Weighted clusters for the spin-1/2 Heisenberg model in a field on the square lattice with third-neighbour bonds, J = (1, 0.2), h = 1.5

Spins 1/2 sit on the infinite square lattice with third-neighbour bonds. Its 2D cell has one site (A), and A(1,0) is A shifted by (1,0) cells. Each cell's four bonds form two symmetry classes:
class 1, J₁ = 1: A–A(1,0), A–A(0,1) (first neighbours, making a connected net)
class 2, J₂ = 0.2: A–A(2,0), A–A(0,2) (third neighbours, making separate nets)
H = Σ J Sᵢ·Sⱼ − h Σ Sᶻᵢ counts each bond once, with h = 1.5 and ħ = 1. Bound the ground-state energy per site, e.

Bounds are rounded outwards (lower ones down, upper ones up), and a tiny safety margin can shift even round values. Unless stated otherwise, gaps and percentages come from the printed numbers.

Let c₁, c₂ be the means of ⟨S·S⟩ over each class and m that of ⟨Sᶻ⟩ over the sites. Then e = 2c₁ + 0.4 c₂ − 1.5 m. Let each bond take the field 0.3125 |J| from each end. One bond splits by its total Sᶻ, with levels −0.75, 0.25, −0.0625, 0.5625 in class 1; −0.15, 0.05, −0.0125, 0.1125 in class 2. Term by term, e ≥ −2 × 0.75 − 2 × 0.15 = −1.8000.

Any state bounds e from above. These repeat a unit along the given cell vectors, perhaps with commuting or disjoint gates on top, so that interval arithmetic can evaluate them on the infinite lattice.
optimized unit | repeated by | e ≤
two unentangled spins | (1,1) (1,−1) | −0.5406
two spins with 8 commuting gates exp(−iθSᶻSᶻ), one a bond, in local axes | (1,1) (1,−1) | −0.6601
one 16-site cluster | (4,0) (0,4) | −0.6554
one 16-site cluster joined by three 4-site gates | (4,0) (0,4) | −0.6884

For Anderson's cluster bound, spread one cell's total couplings, 2 for c₁, 0.4 for c₂ and −1.5 for m, over the matching terms in a cluster, to make an operator W. Averaged over its symmetry copies, ⟨W⟩ = e in the ground state, so e ≥ λ for its lowest eigenvalue λ. The weights can be tuned, and other terms added with weights that cancel over equivalent places, since neither changes that average. These are six of 50 clusters tried with tuned weights, each the best trade-off of bound and simplicity in its size range, except V, picked as a weaker contrast:
I, A with four of its eight neighbours: A, A(1,0), A(−1,0), A(0,1), A(0,−1)
II, a triangle with four of its 16 neighbours: A, A(1,0), A(−1,0), A(0,1), A(0,−1), A(−1,1), A(−1,−1)
III, a class-1 bond with seven of its twelve neighbours: A, A(1,0), A(−1,0), A(2,0), A(0,1), A(0,−1), A(1,1), A(1,−1), A(−2,0)
IV, a class-1 square with eight of its 16 neighbours: A, A(1,0), A(1,1), A(0,1), A(−1,0), A(0,−1), A(2,0), A(1,−1), A(−1,1), A(0,2), A(2,1), A(1,2)
V, a class-2 square with four of its 20 neighbours and four further sites: A, A(2,0), A(2,2), A(0,2), A(1,0), A(0,1), A(2,1), A(1,2), A(1,−1), A(−1,1), A(3,1), A(1,3)
VI, a class-1 square with eight of its 16 neighbours and two further sites: A, A(1,0), A(1,1), A(0,1), A(−1,0), A(1,2), A(−1,1), A(0,2), A(0,−1), A(2,1), A(2,0), A(1,−1), A(−1,−1), A(2,2)

The table has certified lower bounds on e, with the number of free weights in brackets. The gap is from a row's best bound to the best trial state's energy, relative to that energy's magnitude, 0.6884.
cluster | sites | bonds by class | equal weights | tuned weights | added pair terms | added three-site terms | gap | seconds
I | 5 | 4+2 | −1.1001 | −0.7590 (1) | none free | none free | 10% | 0.2
II | 7 | 8+3 | −0.8796 | −0.7526 (10) | −0.7433 (28) | −0.7342 (83) | 6.7% | 0.8
III | 9 | 10+5 | −0.8649 | −0.7411 (16) | −0.7327 (50) | −0.7219 (184) | 4.9% | 7
IV | 12 | 16+8 | −0.8048 | −0.7271 (3) | −0.7182 (13) | −0.7148 (63) | 3.8% | 14
V | 12 | 12+6 | −0.9916 | −0.8144 (4) | −0.7977 (14) | −0.7698 (56) | 12% | 8
VI | 14 | 20+12 | −0.7963 | −0.7240 (10) | −0.7149 (50) | not run | 3.8% | 21
On IV, tuned weights close 67% of the gap from −0.8048, added pair terms 7.6% and added three-site terms 2.9%. The 9 sites of III beat the 12 of V by 0.0479.

Number the sites of IV from 1 to 12. Each row's terms share its weight evenly.
for | terms | equal weight | mean in a ground state of that W | tuned weight
c₁ | 1–2, 1–4, 2–3, 3–4 | 0.5 | −0.235 | 1.06
c₁ | 1–5, 1–6, 2–7, 2–8, 3–11, 3–12, 4–9, 4–10 | 1 | −0.361 | 0.92
c₁ | 5–9, 6–8, 7–11, 10–12 | 0.5 | −0.476 | 0.02
c₂ | 1–7, 1–10, 2–5, 2–12, 3–8, 3–9, 4–6, 4–11 | 0.4 | 0.092 | 0.4
m | 1, 2, 3, 4 | −0.5 | 0.065 | −1.2
m | 5, 6, 7, 8, 9, 10, 11, 12 | −1 | 0.093 | −0.3
Equal weights let c₁ be −0.476 on 5–9 but −0.235 on the equivalent 1–2. Tuning gives these two terms the weights 0.0050 and 0.27, and both means become −0.303 in a mixture of the tuned W's lowest states. For total Sᶻ = 0, 1, 2, 3, 4, W's lowest levels are −0.7211, −0.7269, −0.7273, −0.7226, −0.7117, and no other sector goes below the least of them. With these rounded weights, interval Cholesky factorization proves W ≥ −0.7273, so e ≥ −0.7273. The table's −0.7271 comes from a separate certificate, with the weights tuned to seven decimals.

That optimum still tells apart operators that the lattice makes equivalent. Added terms equalize the sets (a), (b) and (c) in turn, each the best of up to four tried, using five of the ten further free weights.
set | added terms | mean just before its turn | weight
(a) | SˣSˣ + SʸSʸ on 1–3, 2–4 | 0.153 | −0.08
(a) | SˣSˣ + SʸSʸ on 1–8, 1–9, 2–6, 2–11, 3–7, 3–10, 4–5, 4–12 | 0.165 | −0.09
(a) | SˣSˣ + SʸSʸ on 5–6, 7–8, 9–10, 11–12 | 0.247 | 0.17
(b) | SˣSˣ + SʸSʸ on 1–2, 1–4, 2–3, 3–4 | −0.235 | −0.33
(b) | SˣSˣ + SʸSʸ on 1–5, 1–6, 2–7, 2–8, 3–11, 3–12, 4–9, 4–10 | −0.230 | 0.37
(b) | SˣSˣ + SʸSʸ on 5–9, 6–8, 7–11, 10–12 | −0.241 | −0.04
(c) | SˣSˣ + SʸSʸ on 1–11, 1–12, 2–9, 2–10, 3–5, 3–6, 4–7, 4–8 | −0.145 | 0.06
(c) | SˣSˣ + SʸSʸ on 5–8, 5–10, 6–7, 6–9, 7–12, 8–11, 9–12, 10–11 | −0.165 | −0.06
The six earlier weights are now 1.2, 0.77, 0.03, 0.4, −1.21, −0.29. With this rounding, W ≥ −0.7188, so e ≥ −0.7188, a gain of 0.0085. With unrounded weights, the three steps bring 78%, 15% and 7% of the gain. The table's −0.7182 comes from a separate certificate, with all 13 free weights tuned to seven decimals.

The best lower bound is the table's entry for IV with added three-site terms, whose certificate isn't printed. So −0.7148 ≤ e ≤ −0.6884, which is 0.1478 to 0.1742 below the unentangled state's −0.5406. Diagonalizing 14 sites with periods (4,−2) (1,3) gives an uncertified −0.7020.
uncertified mean | optimum of cluster IV | best trial state | difference × coefficient in e
c₁ | −0.2911 | −0.2796 | 0.0230
c₂ | 0.1621 | 0.1704 | 0.0033
m | 0.1315 | 0.1316 | −0.0002
The last column adds up to 0.0261, which differs from cluster IV's gap of 0.0264 owing to rounding.

Retuning cluster IV, without added terms, at other values of h gives these bounds, beside its uncertified means:
h | e ≥ | c₁ | c₂ | m
0 | −0.6373 | −0.36 | 0.20 | 0.00
0.5 | −0.6455 | −0.35 | 0.19 | 0.04
1 | −0.6753 | −0.33 | 0.19 | 0.08
2 | −0.8037 | −0.26 | 0.18 | 0.18
2.5 | −0.9072 | −0.19 | 0.19 | 0.24
3.5 | −1.2007 | −0.02 | 0.22 | 0.36
Used as a trial state at another h, the original ground state has energy e + (−m)(h − 1.5), which can't be below that row's bound. Since e ≤ −0.6884, h = 2.5 gives m ≤ (−0.9072 + 0.6884)/(−1) ≤ 0.219 and h = 0.5 gives m ≥ (−0.6455 + 0.6884)/1 ≥ 0.042.